A sum of squares for a Heisenberg magnet on a graph of six sites and nine bonds

Site i has spin sᵢ and spin vector Sᵢ (ħ = 1). Enclose the lowest eigenvalue E₀ of
  (a) H = S₁·S₂ + S₂·S₃ + S₂·S₄ + S₂·S₅ + 4S₂·S₆ + S₃·S₆ + 4S₄·S₅ + S₄·S₆ + S₅·S₆, with all spins 1/2
  (b) H = S₁·S₂ + S₂·S₃ + S₂·S₄ + S₂·S₅ + S₂·S₆ + S₃·S₆ + S₄·S₅ + S₄·S₆ + S₅·S₆, with all spins 1/2

Bounds are rounded outwards (lower ones down, upper ones up). Percentages come from the rounded numbers as printed.

(a) The aim is to write the energy as a constant plus squares A†A, whose means cannot be negative. Write [i j] for 4Sᵢ·Sⱼ. For spins ½, [i j]² = 3 − 2[i j] and [i j][j k] + [j k][i j] = 2[i k]. H is unchanged by the site permutation (4 5). Average the ground state over the group that this generates, and write ≃ between operators that then have equal means. Let K = 4H ≃ [1 2] + [2 3] + 2[2 4] + 4[2 6] + [3 6] + 4[4 5] + 2[4 6], and take
  A₁ = 10 + [2 5] + 3[4 5] + [5 6]
    A₁² = 133 + 18[2 5] + 42[4 5] + 18[5 6] + 6[2 4] + 2[2 6] + 6[4 6] ≃ 133 + 24[2 4] + 42[4 5] + 24[4 6] + 2[2 6]
  A₂ = 8 + 7[1 2] + 10[1 6] + 3[2 6]
    A₂² = 538 + 74[1 2] + 2[1 6] + 170[2 6]
  A₃ = 3 + [2 3] + [2 6] + [3 6]
    A₃² = 18 + 6[2 3] + 6[2 6] + 6[3 6]
Let W = 6A₁² + A₂² + 12A₃², and compare it with the energy term by term:
operator | coefficient in W | in 72K
[1 2] | 74 | 72
[2 3] | 12·6 = 72 | 72
[2 4] | 6·24 = 144 | 144
[2 6] | 6·2 + 170 + 12·6 = 254 | 288
[3 6] | 12·6 = 72 | 72
[4 5] | 6·42 = 252 | 288
[4 6] | 6·24 = 144 | 144
[1 6] | 2 | 0
1 | 6·133 + 538 + 12·18 = 1552 | 0
So 72K ≃ W − 1552 − 2[1 2] + 34[2 6] + 36[4 5] − 2[1 6]. As ⟨W⟩ ≥ 0 and each bracket is −3 or 1, 4E₀ ≥ (−1552 − 2 − 102 − 108 − 2)/72 = −883/36 ≥ −24.5278.

For an upper bound, take a + 4b, where a = (1,2)(3,6)(4,5), b = (1,3)(2,6)(4,5) are products of singlets (↑↓ − ↓↑)/√2. Between two of them, Sᵢ·Sⱼ is −3/4 or 3/4 times the overlap if their bonds link i to j in an odd or even number of steps, and otherwise 0. So
  ⟨a|H|a⟩ = (3/4)(−1 − 1 − 4) = −9/2
  ⟨a|b⟩ = 1/2, ⟨a|H|b⟩ = (3/8)(−1 + 1 − 4 − 1 − 4) = −27/8
  ⟨b|H|b⟩ = (3/4)(−4 − 4) = −6
and ⟨H⟩ = [−9/2 + 8·(−27/8) + 16·(−6)]/[1 + 8·(1/2) + 16] = −85/14 ≤ −6.0714.

Hence −6.1320 ≤ E₀ ≤ −6.0714, a gap of 1.0% of the trial energy's depth below the spectrum's mean (at 0). Numerically (uncertified) E₀ ≈ −6.0729, so the lower bound has 98% of the slack.

(b) Average as before. Let K = 4H ≃ [1 2] + [2 3] + 2[2 4] + [2 6] + [3 6] + [4 5] + 2[4 6], and take
  A₁ = 4 + [3 6] + [4 6] + [5 6]
    A₁² = 25 + 6[3 6] + 6[4 6] + 6[5 6] + 2[3 4] + 2[3 5] + 2[4 5] ≃ 25 + 6[3 6] + 12[4 6] + 4[3 4] + 2[4 5]
  A₂ = 1 − [1 3] − [1 4] − [1 5] − [1 6]
    A₂² = 13 − 4[1 3] − 4[1 4] − 4[1 5] − 4[1 6] + 2[3 4] + 2[3 5] + 2[3 6] + 2[4 5] + 2[4 6] + 2[5 6] ≃ 13 − 4[1 3] − 8[1 4] − 4[1 6] + 4[3 4] + 2[3 6] + 2[4 5] + 4[4 6]
  A₃ = 4 + [1 2] + [2 3] + [2 4] + [2 5] + [2 6]
    A₃² = 31 + 6[1 2] + 6[2 3] + 6[2 4] + 6[2 5] + 6[2 6] + 2[1 3] + 2[1 4] + 2[1 5] + 2[1 6] + 2[3 4] + 2[3 5] + 2[3 6] + 2[4 5] + 2[4 6] + 2[5 6] ≃ 31 + 6[1 2] + 6[2 3] + 12[2 4] + 6[2 6] + 2[1 3] + 4[1 4] + 2[1 6] + 4[3 4] + 2[3 6] + 2[4 5] + 4[4 6]
  A₄ = 3 − 2[3 4] − 2[3 5] + [4 5]
    A₄² = 36 − 24[3 4] − 24[3 5] + 12[4 5] ≃ 36 − 48[3 4] + 12[4 5]
Let W = 3A₁² + 3A₂² + 6A₃² + A₄²:
operator | in W | in 36K
[1 2] | 6·6 = 36 | 36
[2 3] | 6·6 = 36 | 36
[2 4] | 6·12 = 72 | 72
[2 6] | 6·6 = 36 | 36
[3 6] | 3·6 + 3·2 + 6·2 = 36 | 36
[4 5] | 3·2 + 3·2 + 6·2 + 12 = 36 | 36
[4 6] | 3·12 + 3·4 + 6·4 = 72 | 72
[3 4] | 3·4 + 3·4 + 6·4 − 48 = 0 | 0
[1 3] | 3·(−4) + 6·2 = 0 | 0
[1 4] | 3·(−8) + 6·4 = 0 | 0
[1 6] | 3·(−4) + 6·2 = 0 | 0
1 | 3·25 + 3·13 + 6·31 + 36 = 336 | 0
So 36K ≃ W − 336. As ⟨W⟩ ≥ 0, 4E₀ ≥ −28/3 ≥ −9.3334.

For an upper bound, take the state with
  the singlets S₁·S₂ = S₃·S₆ = S₄·S₅ = −3/4
A bond between separate factors of the state gives ⟨Sᵢᶻ⟩⟨Sⱼᶻ⟩. This gives ⟨H⟩ = −3/4 − 3/4 − 3/4 = −9/4 = −2.25.

Hence −2.3334 ≤ E₀ ≤ −2.25, a gap of 3.7% of the trial energy's depth below the spectrum's mean (at 0). Numerically E₀ ≈ −2.2500, so the lower bound has all of the slack.